Is there a complete gap above band 3 of a hexagonal lattice with plane group p31m?

An atom in the infinite continuum has H = −∇² + V with

V = −[cos x + cos y + cos(x − y)] − 0.8 [sin(2x − y) − sin(x − 2y) − sin(x + y)] − 0.6 [cos(3x − 2y) + cos(3x − y) + cos(2x − 3y) + cos(2x + y) + cos(x − 3y) + cos(x + 2y)].

The coordinates are the phases bᵢ·r of the cell's reciprocal basis, so ∇² = ∂x² + ∂x∂y + ∂y², with energies in units of ħ²b₁²/2m. Reciprocal vectors G = (h, j) have integer entries, and |G|² = h² + hj + j². Bound Δ = min E₄(k) − max E₃(k), over the whole Brillouin zone of the primitive cell.

Bounds are rounded outwards (lower ones down, upper ones up), and squared distances are rounded up. Percentages and bounds on Δ come from the printed numbers, unless marked “before rounding” or “by slope”.

Term by term V ≥ −(1×3 + 0.8×3 + 0.6×6) = −9, and subdividing the cell proves V ≥ v = −6.61. Treated as separate oscillators (uncertified), the wells give no gap above band 3, to the digits shown.

well at (in units of π) | per primitive cell | V | curvatures κ | quanta √(2κ) | lowest level
(0, 0) | 1 | −6.60 | 14.1, 14.1 | 5.31, 5.31 | −1.29
(0.53, 0.77) | 6 | −2.37 | 3.12, 9.20 | 2.50, 4.29 | 1.03

Symmetry and time reversal leave 1/12 of the zone, a triangle with corners Γ = (0, 0), M = (1/2, 0) and K = (1/3, 1/3), where |k|² ≤ 1/3. Plane waves up to a cutoff give upper bounds. On the rest H(k) ≥ d(G) = (|G| − |k|max)² − 6.61. If every d exceeds 0.3, subtracting Σ V|G⟩⟨G|V/(d − 0.3) over them (Schur) gives a lower matrix, whose levels below 0.3 are lower bounds at every k. Where a coarse search puts the edges, the two matrices give:

G² up to | waves | least d | E₃ at Γ | E₄ at Γ
3 | 13 | (√4 − 0.577)² − 6.61 ≈ −4.6 | ≤ 0.053, no lower bound | ≤ 0.350, no lower bound
4 | 19 | (√7 − 0.577)² − 6.61 ≈ −2.3 | ≤ −0.061, no lower bound | ≤ 0.042, no lower bound
13 | 55 | (√16 − 0.577)² − 6.61 ≈ 5.1 | [−0.173, −0.162] | [−0.031, 0.006]
27 | 97 | (√28 − 0.577)² − 6.61 ≈ 15.6 | [−0.16599, −0.16558] | [−0.00829, −0.00800]
49 | 187 | (√52 − 0.577)² − 6.61 ≈ 37.4 | [−0.165828, −0.165827] | [−0.008186, −0.008184]

With 187 waves, the symmetry points and corners show that Δ ≤ −0.008 + 0.166 = 0.158:

k | levels for V = 0 | lower bands, roughly | E₃ | E₄
Γ | 0, 1 (×6) | −2.26, −0.17 | [−0.166, −0.165] | [−0.009, −0.008]
M | 1/4 (×2), 3/4 (×2) | −2.26, −0.25 | [−0.191, −0.190] | [0.129, 0.130]
K | 1/3 (×3), 4/3 (×3) | −2.26, −0.23 | [−0.229, −0.228] | [0.152, 0.153]

In between, use that H(k) − |k|² is affine in k. Cut the domain into six cells and freeze the three lowest states of each centre. Their top Ritz value is at least E₃ and convex in k, so the corners prove E₃ ≤ −0.146:

corners | top Ritz value there
Γ, (1/8, 0), (1/12, 1/12) | −0.146, −0.165, −0.165
(1/12, 1/12), (1/4, 0), (1/6, 1/6) | −0.161, −0.164, −0.175
(1/8, 0), (1/4, 0), (1/12, 1/12) | −0.166, −0.169, −0.161
(1/6, 1/6), (1/3, 1/12), K | −0.167, −0.174, −0.194
(1/4, 0), M, (1/6, 1/6) | −0.166, −0.161, −0.158
(1/3, 1/12), M, K | −0.180, −0.159, −0.181

For E₄, cut the domain afresh, and in each cell add to the lower matrix a large multiple of the projector on the centre's three lowest states. That has rank three, so the least eigenvalue μ is still at most E₄. For any point c, μ − |k − c|² is concave in k, so its least value at the corners bounds the whole cell. With rounded entries this gives E₄ ≥ −0.016:

corners | μ there | c | squared distance to c | least difference
Γ, (1/8, 0), (1/24, 1/24) | −0.016, 0.013, 0.000 | Γ | 0, 0.016, 0.006 | −0.016
(1/24, 1/24), (1/8, 0), (1/12, 1/12) | −0.001, 0.015, 0.023 | (1/24, 1/24) | 0, 0.006, 0.006 | −0.001
(1/12, 1/12), (1/4, 0), (1/6, 1/6) | 0.021, 0.061, 0.082 | (1/12, 1/12) | 0, 0.021, 0.021 | 0.021
(1/8, 0), (1/4, 0), (1/12, 1/12) | 0.016, 0.065, 0.020 | (0.12, 0.01) | 0.001, 0.016, 0.005 | 0.015
(1/6, 1/6), M, K | 0.079, 0.107, 0.141 | (0.28, 0.11) | 0.010, 0.037, 0.065 | 0.069
(1/4, 0), M, (1/6, 1/6) | 0.066, 0.123, 0.073 | (0.23, 0.06) | 0.003, 0.061, 0.009 | 0.062

Conversely, E₃ ≥ −0.1658276 at Γ and E₄ ≤ −0.0081844 there too, so Δ ≤ 0.1576432. The slack is the distance to that, as a share of its size. Now bisect the worst cell repeatedly, each half keeping its parent's bound if that is better. Here the corner values and distances aren't rounded. For comparison, the last column uses only that √(E + 6.61) has slope at most 1 in k, with at least as many cells.

cells | max E₃ ≤ | min E₄ ≥ | Δ ≥ | slack | time | Δ ≥, by slope
1 + 1 | −0.004 | −0.091 | −0.087 | 155% | 0.1 s | −3.260
6 + 6 | −0.146 | −0.016 | 0.130 | 18% | 0.7 s | −1.374
24 + 24 | −0.16557 | −0.00819 | 0.15738 | 0.17% | 3.0 s | −0.546
100 + 24 | −0.1658270 | −0.0081855 | 0.1576415 | 0.0011% | 5.2 s | −0.128

So 0.1576415 ≤ Δ ≤ 0.1576432, and the gap is complete. Before rounding, the cutoff's uncertainty in the two levels behind the upper bound makes up nearly all of this interval. Discarding the cells whose bounds rule them out puts the maximum within 0.0034 of Γ and the minimum within 0.0012 of Γ, up to symmetry.

The same proof at other depths gives:

V scaled by | max E₃ | min E₄ | Δ
0.25 | [0.762, 0.763] | [0.762, 0.763] | [−0.001, 0.001]
0.5 | [0.483, 0.484] | [0.519, 0.520] | [0.035, 0.037]
0.75 | [0.172, 0.173] | [0.276, 0.277] | [0.103, 0.105]
1 | [−0.1658276, −0.1658270] | [−0.0081855, −0.0081844] | [0.1576415, 0.1576432]